19 + 3 unequal charges on the sphere S² with the inverse-cube repulsion 1/r³

22 classical particles lie on the unit sphere in ℝ³: 19 of kind A with charge q = 1 and 3 of kind B with charge q = 6. A pair at chord distance r has the energy qq′ times 1/r³. Enclose the lowest total energy E₀.

Bounds are rounded outwards (lower ones down, upper ones up). Unless stated otherwise, gaps come from the printed bounds.

With t = x·y = 1 − r²/2, two unit charges have f(t) = 1/(2 − 2t)^(3/2). The zonal polynomials of S² are P₁ = t, P₂ = (3t² − 1)/2, P₃ = (5t³ − 3t)/2, P₄ = (35t⁴ − 30t² + 3)/8, … By the addition theorem, Σ_ij z_i z_j P_k(t_ij) ≥ 0 for any weights z.

First take z = q. Then any h = Σ c_k P_k ≤ f with c₁, c₂, … ≥ 0 gives E₀ ≥ [1369c₀ − 127h(1)]/2, as Σq = 37 and Σq² = 127. That is the Delsarte–Yudin problem for M = 1369/127 ≈ 10.78 equal particles. If their low multipoles vanished, a particle's partners would have Σ t^j = M⟨t^j⟩ − 1, with the uniform average ⟨t^j⟩, that is −1, 2.5932, −1, 1.1559, −1, … The best h of degree m touches f at the nodes t of their Gauss or Radau rule, with weights w, and proves 63.5 Σ w f. The table uses the unrounded t and w.
m | t (w) | f(t) | lower bound
1 | −0.102 (9.78) | 0.3055 | 189
2 | −1 (2.35), 0.181 (7.43) | 0.1250, 0.4774 | 243
3 | −0.654 (4.45), 0.359 (5.33) | 0.1662, 0.6893 | 280.1
4 | −1 (0.77), −0.501 (4.25), 0.399 (4.76) | 0.1250, 0.1922, 0.7589 | 287.3

A single h touches f at the same t for all pairs, whatever their charges. Instead give pairs of the kinds a and b their own h_ab = c_ab + Σ G_k[a, b] P_k ≤ f. If the matrices G_k are positive semidefinite, each multipole term T_k = ½ Σ_ij q_i q_j G_k[a_i, a_j] P_k(t_ij) is nonnegative, and E is a constant plus Σ_pairs qq′(f − h_ab) + Σ T_k. A certificate of degree 4, checked in interval arithmetic, is
h_AA = 0.9023 + 1.875 P₁ + 1.859 P₂ + 1.385 P₃ + 0.623 P₄
h_AB = 0.744 + 1.21 P₁ + 0.93 P₂ + 0.478 P₃ + 0.138 P₄
h_BB = 0.5739 + 0.781 P₁ + 0.466 P₂ + 0.165 P₃ + 0.031 P₄
The G_k pass an exact positivity test, with determinants 0.00028, 0.0014, 4.1×10⁻⁵, 0.00027. The constant is qq′c_ab for each pair, less ½q² Σ_k G_k[a, a] for each particle:
E₀ ≥ 171 × 0.9023 + 342 × 0.744 + 108 × 0.5739 − 9.5 × 5.742 − 54 × 1.443 = 338.2515.

Semidefinite programs give the best certificates. The middle columns are the dual optimum's nearest shell with at least 0.05 partners, as t (partners), and are uncertified.
degree | A around A | A around B | B around B | lower bound | seconds
1 | 0.024 (18) | −0.11 (19) | −0.261 (2) | 193 | 0.07
2 | 0.351 (12.59) | 0.17 (16.24) | −0.063 (1.07) | 254 | 0.1
4 | 0.666 (6.99) | 0.409 (9.57) | 0.018 (1.07) | 338.5 | 0.2
6 | 0.742 (4.54) | 0.489 (8.77) | −0.47 (1.89) | 366.85 | 0.3
8 | 0.753 (4.05) | 0.539 (7.15) | −0.354 (1.2) | 374.01 | 0.5
13 | 0.755 (4.01) | 0.54 (7.11) | −0.427 (1.5) | 374.22 | 0.7
22 | 0.755 (4) | 0.54 (7.07) | −0.423 (1.55) | 374.27 | 1.4

The best of 800 numerical descents (point group C3v) has its nearest pairs in these ranges (up to four in a row).
pairs | t (partners) | energy of all such pairs
A around A | 0.81 to 0.66 (4.11), 0.47 (0.32), 0.31 to 0.28 (1.89), 0.16 to 0.09 (3.16) | 153.985
A around B | 0.58 to 0.53 (6), 0.45 (1), 0.03 to −0.05 (5), −0.37 (1) | 196.964
B around B | −0.3 (2) | 25.861
So 374.27 ≤ E₀ ≤ 376.81. Relative to the upper bound, the gap is 24% with a single h of degree 4, and with matrices 49% at degree 1, 33% at 2, 10% at 4, 2.6% at 6, 0.74% at 8, 0.69% at 13 and 0.67% at 22.

From unrounded values, the last gap comes from f − h on AA pairs (31%), T₁ (17%), f − h on AB pairs (15%), T₆ (10%) and other terms, each no larger (27% in all). In the degree-22 certificate, the top eigenvectors of G₁, G₂, …, times the charges, weight a B 3.28, 2.52, 1.72, 0.91, 0.11, −0.65, −1.37, −2.16 times as much as an A, against the charge ratio 6.